A sum of squares for a cluster–Ising model on a strip of three triangles

Each site has a spin ½ with Pauli matrices X, Y, Z, and a string is a product of these. Enclose the lowest eigenvalue E₀ of
  (a) H = −2X₁Z₂Z₃ − 2Z₁X₂Z₃Z₄ − 2Z₁Z₂X₃Z₄Z₅ − 2Z₂Z₃X₄Z₅ − 2Z₃Z₄X₅ − X₁X₂ − X₁X₃ − X₂X₃ − X₂X₄ − X₃X₄ − X₃X₅ − X₄X₅
  (b) H = −X₁Z₂Z₃ − Z₁X₂Z₃Z₄ − Z₁Z₂X₃Z₄Z₅ − Z₂Z₃X₄Z₅ − Z₃Z₄X₅ + 2Z₁Z₂ + 2Z₁Z₃ + Z₂Z₃ + 2Z₂Z₄ + Z₃Z₄ + 2Z₃Z₅ + 2Z₄Z₅

Bounds are rounded outwards (lower ones down, upper ones up). Unless stated otherwise, percentages come from the rounded numbers as printed.

(a) Giving each term its own lowest eigenvalue, E₀ ≥ −17. The aim is to write the energy as a constant plus squares A†A, whose means cannot be negative. H is unchanged by the site permutation (1 5)(2 4). Average the ground state over the group that this generates, and write ≃ between operators that then have equal means. Then H ≃ −4X₁Z₂Z₃ − 4Z₁X₂Z₃Z₄ − 2Z₁Z₂X₃Z₄Z₅ − 2X₁X₂ − 2X₁X₃ − 2X₂X₃ − X₂X₄. In A†A, two strings with real coefficients leave a cross term only if they commute, and a relative factor i reverses that. Take
  A₁ = 1 − 3X₃X₄ + X₂X₅ − 3iZ₁Z₂Y₄Z₅
    A₁†A₁ = 20 − 6X₃X₄ + 2X₂X₅ − 6X₂X₃X₄X₅ − 18Z₁Z₂X₃Z₄Z₅ ≃ 20 − 6X₂X₃ + 2X₁X₄ − 6X₁X₂X₃X₄ − 18Z₁Z₂X₃Z₄Z₅
  A₂ = X₁X₂ − 2iX₄Y₅ − 2X₁X₅
    A₂†A₂ = 9 − 4X₂X₅ − 8X₁X₄Z₅ ≃ 9 − 4X₁X₄ − 8Z₁X₂X₅
  A₃ = 9 − 4Z₁X₂Z₃Z₄ − 4Z₃Z₄X₅ − 2X₂X₃ − X₂X₄ − 2X₃X₅ − 2X₄X₅
    A₃² = 126 − 72Z₁X₂Z₃Z₄ − 72Z₃Z₄X₅ − 36X₂X₃ − 18X₂X₄ − 36X₃X₅ − 36X₄X₅ + 32Z₁X₂X₅ + 12X₃X₄ + 12X₂X₅ + 12X₂X₃X₄X₅ ≃ 126 − 72Z₁X₂Z₃Z₄ − 72X₁Z₂Z₃ − 24X₂X₃ − 18X₂X₄ − 36X₁X₃ − 36X₁X₂ + 32Z₁X₂X₅ + 12X₁X₄ + 12X₁X₂X₃X₄
Let W = 2A₁†A₁ + 4A₂†A₂ + A₃², and compare it with the energy term by term:
operator | coefficient in W | in 18H
X₁Z₂Z₃ | −72 | −72
Z₁X₂Z₃Z₄ | −72 | −72
Z₁Z₂X₃Z₄Z₅ | 2·(−18) = −36 | −36
X₁X₂ | −36 | −36
X₁X₃ | −36 | −36
X₂X₃ | 2·(−6) − 24 = −36 | −36
X₂X₄ | −18 | −18
X₁X₄ | 2·2 + 4·(−4) + 12 = 0 | 0
X₁X₂X₃X₄ | 2·(−6) + 12 = 0 | 0
Z₁X₂X₅ | 4·(−8) + 32 = 0 | 0
1 | 2·20 + 4·9 + 126 = 202 | 0
So 18H ≃ W − 202. As ⟨W⟩ ≥ 0, E₀ ≥ −101/9 ≥ −11.2223.

For an upper bound, take the state with X₁Z₂Z₃ = Z₁X₂Z₃Z₄ = Z₃Z₄X₅ = Z₂Z₃X₄Z₅ = Z₁Z₂X₃Z₄Z₅ = 1. Only products of the fixed strings have nonzero means, so ⟨X₁X₂⟩ = ⟨X₁X₃⟩ = ⟨X₂X₃⟩ = ⟨X₂X₄⟩ = ⟨X₃X₄⟩ = ⟨X₃X₅⟩ = ⟨X₄X₅⟩ = 0. This gives ⟨H⟩ = −2 − 2 − 2 − 2 − 2 = −10.

Hence −11.2223 ≤ E₀ ≤ −10, a gap of 12% of the trial energy's depth below the spectrum's mean (at 0). Numerically (uncertified) E₀ ≈ −10.7899, so the upper bound has 65% of the slack. Of the unrounded lower bound's slack in the ground state, in shares rounded to add up, the squares in turn hold 33%, 26%, 41%.

(b) Term by term, E₀ ≥ −17. Average as before. Then H ≃ −2X₁Z₂Z₃ − 2Z₁X₂Z₃Z₄ − Z₁Z₂X₃Z₄Z₅ + 4Z₁Z₂ + 4Z₁Z₃ + 2Z₂Z₃ + 2Z₂Z₄. Take
  A₁ = 3Z₂Z₃ − Z₂Z₄ + 5Z₃Z₄ + iY₃Z₅ − 3Z₁X₂
    A₁†A₁ = 45 − 6Z₃Z₄ + 30Z₂Z₄ + 6Z₂X₃Z₅ − 10Z₂Z₃ + 10X₃Z₄Z₅ − 30Z₁X₂Z₃Z₄ ≃ 45 − 16Z₂Z₃ + 30Z₂Z₄ + 6Z₁X₃Z₄ + 10Z₁Z₂X₃ − 30Z₁X₂Z₃Z₄
  A₂ = 8 + 4Z₁Z₂ + 10Z₁Z₃ + 4Z₂Z₃ + 3X₁ − 6iY₁Z₂ − iZ₁Y₃Z₄Z₅ − 2iZ₂Y₃Z₄Z₅
    A₂†A₂ = 246 + 184Z₁Z₂ + 192Z₁Z₃ + 144Z₂Z₃ − 96X₁Z₂Z₃ − 36X₃Z₄Z₅ − 48Z₁Z₂X₃Z₄Z₅ + 18Y₁Y₃Z₄Z₅ ≃ 246 + 184Z₁Z₂ + 192Z₁Z₃ + 144Z₂Z₃ − 96X₁Z₂Z₃ − 36Z₁Z₂X₃ − 48Z₁Z₂X₃Z₄Z₅ + 18Z₁Z₂Y₃Y₅
  A₃ = X₁Z₂Z₃ − Z₁Z₂X₃Z₄Z₅ + Z₁Z₄
    A₃² = 3 − 2Y₁Y₃Z₄Z₅ − 2Z₂X₃Z₅ ≃ 3 − 2Z₁Z₂Y₃Y₅ − 2Z₁X₃Z₄
Let W = 3A₁†A₁ + A₂†A₂ + 9A₃²:
operator | in W | in 48H
X₁Z₂Z₃ | −96 | −96
Z₁X₂Z₃Z₄ | 3·(−30) = −90 | −96
Z₁Z₂X₃Z₄Z₅ | −48 | −48
Z₁Z₂ | 184 | 192
Z₁Z₃ | 192 | 192
Z₂Z₃ | 3·(−16) + 144 = 96 | 96
Z₂Z₄ | 3·30 = 90 | 96
Z₁X₃Z₄ | 3·6 + 9·(−2) = 0 | 0
Z₁Z₂X₃ | 3·10 − 36 = −6 | 0
Z₁Z₂Y₃Y₅ | 18 + 9·(−2) = 0 | 0
1 | 3·45 + 246 + 9·3 = 408 | 0
So 48H ≃ W − 408 − 6Z₁X₂Z₃Z₄ + 8Z₁Z₂ + 6Z₂Z₄ + 6Z₁Z₂X₃. As ⟨W⟩ ≥ 0 and no string's mean exceeds 1 in size, E₀ ≥ (−408 − 6 − 8 − 6 − 6)/48 = −217/24 ≥ −9.0417.

For an upper bound, start from the state with X₁Z₂Z₃ = Z₁X₂Z₃Z₄ = Z₃Z₄X₅ = Z₂Z₃X₄Z₅ = Z₁Z₂X₃Z₄Z₅ = 1. With c = cos θ and s = sin θ, U = exp(iθG/2) has U†PU = cP + i·sPG if P anticommutes with G. Apply U in turn for
  G = Z₃Y₅, c₁ = 21/29, s₁ = −20/29
  G = Z₁Y₂Z₃, c₂ = 3/5, s₂ = −4/5
  G = Y₁Z₃, c₃ = 3/5, s₃ = −4/5
  G = Z₄Y₅, c₄ = 12/13, s₄ = −5/13
Only products of the fixed strings have nonzero means in the starting state, so ⟨X₁Z₂Z₃⟩ = c₃ = 3/5, ⟨Z₁X₂Z₃Z₄⟩ = c₂c₃ = 9/25, ⟨Z₁Z₂X₃Z₄Z₅⟩ = c₄ = 12/13, ⟨Z₂Z₃X₄Z₅⟩ = c₁c₂ = 63/145, ⟨Z₃Z₄X₅⟩ = c₁c₄ = 252/377, ⟨Z₁Z₂⟩ = s₃ = −4/5, ⟨Z₁Z₃⟩ = ⟨Z₂Z₃⟩ = ⟨Z₃Z₄⟩ = 0, ⟨Z₂Z₄⟩ = s₂ = −4/5, ⟨Z₃Z₅⟩ = c₁s₄ = −105/377, ⟨Z₄Z₅⟩ = s₁c₄ = −240/377. This gives ⟨H⟩ = −3/5 − 9/25 − 12/13 − 63/145 − 252/377 + 2·(−4/5) + 2·(−4/5) + 2·(−105/377) + 2·(−240/377) ≤ −8.0162.

Hence −9.0417 ≤ E₀ ≤ −8.0162, a gap of 13% of the trial energy's depth below the spectrum's mean (at 0). Numerically E₀ ≈ −8.4402, so the lower bound has 59% of the slack. The squares hold 29%, 10%, 23%, and the leftover terms 38%.